The transverse-field Ising model on a triangulated polyhedron with 10 vertices, at Γ = 0.5

With Pauli matrices on 10 sites, H = C − Γ Σ Xᵢ and C = Σ J ZᵢZⱼ over 24 bonds:
J = 2 on 1–3, 2–3, 3–4, 4–8, 7–8, 8–10
J = 1 on 1–6, 2–6, 4–5, 4–9, 5–6, 6–7, 6–9, 6–10
J = −1 on 1–2, 1–5, 2–9, 3–5, 3–9, 5–7, 5–8, 7–10, 8–9, 9–10
Bound the lowest energy E₀.

Bounds are rounded outwards (lower ones down, upper ones up), and the values g(b) are rounded down before they are summed. Errors come from the printed bounds.

C is least, −18, in 8 configurations, such as {3,5,6,8,9} down, which frustrates 1–5, 2–9, 5–6, 5–7, 6–9, 9–10. So −18 − 10×0.5 = −23 ≤ E₀ ≤ −18. Give each site half of its bonds' energy, of size at most ½Σ|J|. Xᵢ anticommutes with that, so E₀ ≥ −4×√(0.5² + 2.5²) − 4×√(0.5² + 3²) − 2×√(0.5² + 4²) ≥ −30.426. That ignores frustration. Sharing out only 0.1C, and bounding the rest by C's minimum, E₀ ≥ −0.9×18 − 4×√(0.5² + 0.25²) − 4×√(0.5² + 0.3²) − 2×√(0.5² + 0.4²) ≥ −22.050.

No off-diagonal element is positive, so E₀ ≥ min Hψ/ψ over configurations, for any ψ > 0 (Barta). Take ψ = r^(C/2) with r = 0.67. If flipping site i raises C by 2bᵢ, then Hψ/ψ = Σ g(bᵢ) with g(b) = −b/2 − 0.5×0.67ᵇ, which is at least −4.021 at b = 8, −3.046 at 6, −2.568 at 5, −2.101 at 4, −1.651 at 3, −1.225 at 2, −0.835 at 1, −0.5 at 0, −0.247 at −1, −0.114 at −2, −0.163 at −3, −0.482 at −4, −1.204 at −5, −2.528 at −6, −8.314 at −8. The worst configuration at each value of C:
C | configurations | down spins of the worst | Hψ/ψ
−18 | 8 | {3,5,6,8,9} | 2g(8) + g(6) + 4g(3) + g(2) + 2g(0) ≥ −19.917
−14 | 18 | {3,5,8,9} | 2g(8) + g(6) + 2g(2) + 4g(1) + g(−2) ≥ −16.992
−12 | 40 | {1,2,4,7} | g(8) + g(6) + g(4) + 2g(3) + g(2) + g(1) + 2g(0) + g(−3) ≥ −15.693
−10 | 48 | {3,6} | g(6) + 2g(5) + g(4) + 2g(2) + 2g(1) + g(−2) + g(−4) ≥ −14.999
−8 | 48 | {1,3,6,8} | 2g(5) + 2g(4) + g(3) + g(2) + 2g(0) + g(−2) + g(−5) ≥ −14.532
−6 | 56 | {3,5,6} | g(6) + g(5) + g(4) + g(3) + g(2) + g(1) + g(0) + g(−1) + g(−2) + g(−6) ≥ −14.815
−4 | 104 | {1,3,4,6,8} | 2g(5) + g(4) + g(3) + g(2) + 2g(0) + g(−2) + g(−4) + g(−5) ≥ −12.913
−2 | 80 | {3,5,6,9} | g(8) + 2g(3) + 2g(2) + 2g(−1) + 2g(−2) + g(−8) ≥ −18.809
0 | 128 | {1,6} | 2g(4) + g(2) + 2g(1) + g(0) + 2g(−1) + g(−4) + g(−6) ≥ −11.101
2 | 156 | {3,5,9} | g(8) + g(2) + 2g(1) + 2g(0) + g(−2) + 2g(−3) + g(−8) ≥ −16.67
4 | 88 | {1,2,3,4,6,7} | g(4) + 2g(2) + 2g(0) + 2g(−1) + 2g(−3) + g(−8) ≥ −14.685
6 | 112 | {1,2,3,4,8} | 2g(3) + g(0) + 2g(−1) + 4g(−2) + g(−8) ≥ −13.066
8 | 80 | {2,5,6} | 2g(2) + g(1) + 2g(−1) + g(−2) + g(−3) + 2g(−4) + g(−6) ≥ −7.548
10 | 24 | {} | 2g(2) + 4g(−1) + 2g(−4) + 2g(−6) ≥ −9.458
12 | 24 | {1,2,3,4,6,7,8} | g(3) + 2g(0) + 2g(−2) + 2g(−3) + g(−4) + g(−5) + g(−8) ≥ −13.205
14 | 8 | {5,6,9} | g(2) + 4g(−1) + g(−2) + 2g(−4) + 2g(−8) ≥ −19.919
18 | 2 | {5,9} | 4g(−2) + 4g(−3) + 2g(−8) ≥ −17.736
So Barta's bound is E₀ ≥ −19.919.

The eigenvector certifies −19.24866 ≤ E₀ ≤ −19.24865. It has mean X ≈ 0.30, and weight ≈ 0.97 on the 8 minima of C. Optimized Barta and Rayleigh bounds, with sizes counted after symmetry, and errors from that upper end relative to the 1.24865 that it gains below −18:
  log ψ ∝ C (1 parameter): −19.912 (53%) and −19.032 (17%)
  a weight per bond (8 parameters, 0.1 s): −19.330 (6.5%) and −19.179 (5.6%)
  + ZᵢZⱼ at distance 2 (17 parameters, 0.1 s): −19.270 (1.7%) and −19.2410 (0.61%)
  + any function of each bᵢ (36 parameters, 0.3 s): −19.2504 (0.14%) and −19.24775 (0.072%)
Minimizing ⟨H⟩ subject only to ⟨O†O⟩ ≥ 0 needs no enumeration. It gives −21.376 (170%; 56 moments) with O spanned by 1 and single Paulis, −19.492 (19%; 154 moments, 0.1 s) with bond ZZ too and −19.24934 (0.055%; 1139 moments, 4 s) with all bond strings.

The two simple lower bounds at other fields, each retuned, with wC shared out among the sites and the rest bounded by C's minimum:
Γ | w | anticommutation ≥ | r | Barta ≥ | E₀ ≤
0.25 | 0.05 | −20.03 | 0.61 | −18.85 | −18.56
1 | 0.25 | −26.05 | 0.741 | −22.53 | −20.99
3 | 0.75 | −42.14 | 0.8613 | −36.94 | −34.03
10 | 1 | −104.54 | 0.9515 | −102.39 | −101.10